Two-photon Rabi model: second level of a sector

A doublet (σz = ±1, σ₊ = σ₋† = |↑⟩⟨↓|) couples to an untruncated oscillator a. In units of a's quantum,
H = a†a + 0.5σz + 0.1(a² + a†²)(σ₊ + σ₋).
Enclose the second-lowest eigenvalue E among the states that H connects to |0,↓⟩ (no quanta).

Bounds are rounded outwards (lower ones down, upper ones up). Gaps and percentage errors come from the printed numbers.

a²σ₊ annihilates |0,↓⟩, and a†²σ₊ and a†²σ₋ alternately generate |0,↓⟩, |2,↑⟩, |4,↓⟩, |6,↑⟩, |8,↓⟩, …. In this chain d(n) = ⟨n|H|n⟩ and β(n) = ⟨n−1|H|n⟩², counting sites from 0.
|4j,↓⟩: d(2j) = 4j − 0.5, β(2j) = 0.01(4j)(4j−1).
|4j+2,↑⟩: d(2j+1) = (4j+2) + 0.5 = 4j + 2.5, β(2j+1) = 0.01(4j+2)(4j+1).
Thus d = −0.5, 2.5, 3.5, 6.5, 7.5, 10.5, 11.5, 14.5, … and β = 0, 0.02, 0.12, 0.3, 0.56, 0.9, 1.32, 1.82, ….

For any weight q > 0, a link can lower the energy by at most qψ(n)² + (β/q)ψ(n−1)², by a completed square. So H ≥ diag R, with R(n) = d(n) − q(n) − β(n+1)/q(n+1) and q(0) = 0. For the tail, q(2j) = 0.25(4j) and q(2j+1) = 0.625(4j+2) give
R(2j) = 4j − 0.5 − 0.25(4j) − 0.016(4j+1) = 2.936j − 0.516,
R(2j+1) = 4j + 2.5 − 0.625(4j+2) − 0.04(4j+3) = 1.34j + 1.13.
Beyond site 4, R(n) ≥ R(5) = 3.81 ≥ x = 2.389, so there the pivots of H − x, eliminated inwards by p(n) = d(n) − x − β(n+1)/p(n+1), are at least q(n). From q(5) = 6.25, rounding down:
p(4): 5.111 − 0.9/6.25 → 4.967
p(3): 4.111 − 0.56/4.967 → 3.998
p(2): 1.111 − 0.3/3.998 → 1.035
p(1): 0.111 − 0.12/1.035 → −0.005
p(0): −2.889 + 0.02/0.005 → 1.111
With one negative pivot, Sylvester's law of inertia allows at most one level below x, so E ≥ 2.389.

Cutting the chain after site 4 can only raise each level (Ritz). At x = 2.391, rounding up:
p(4): 5.109 → 5.109
p(3): 4.109 − 0.56/5.109 → 4
p(2): 1.109 − 0.3/4 → 1.034
p(1): 0.109 − 0.12/1.034 → −0.007
p(0): −2.891 + 0.02/0.007 → −0.033
Two are negative, so E < 2.391.

Likewise, with more digits and enough sites to converge, for levels 1 to 3:
level | uncoupled | lower | upper
1 | −0.5 | −0.5068 | −0.5067
2 | 2.5 | 2.3908 | 2.3909
3 | 3.5 | 3.5134 | 3.5135
Levels 2 and 3 stay at least 1.12 apart.

Levels 1 to 3 have the mean spacing D ≈ 2.01. Each row is a separate certificate, whose pivots keep more digits than the worked ones.
last site kept | lower (pivots) | upper (chain cut there) | gap/D | time
1 | 2.38 | 2.51 | 0.065 | 3 ms
2 | 2.3903 | 2.3981 | 0.0039 | 3 ms
3 | 2.39054 | 2.39108 | 2.7e-4 | 3 ms
4 | 2.3908709 | 2.3908770 | 3.0e-6 | 4 ms
5 | 2.39087208 | 2.39087236 | 1.4e-7 | 4 ms
6 | 2.3908722697 | 2.3908722718 | 1.0e-9 | 4 ms

The uncertified eigenvector's largest weights are 90% on |2,↑⟩ and 10% on |4,↓⟩, with ⟨a†a⟩ ≈ 2.20 and ⟨σz⟩ ≈ 0.795. Second-order perturbation theory about site 1 gives 2.5 + 0.02/3 − 0.12/1 ≈ 2.3867, which is too low by 0.21% of D.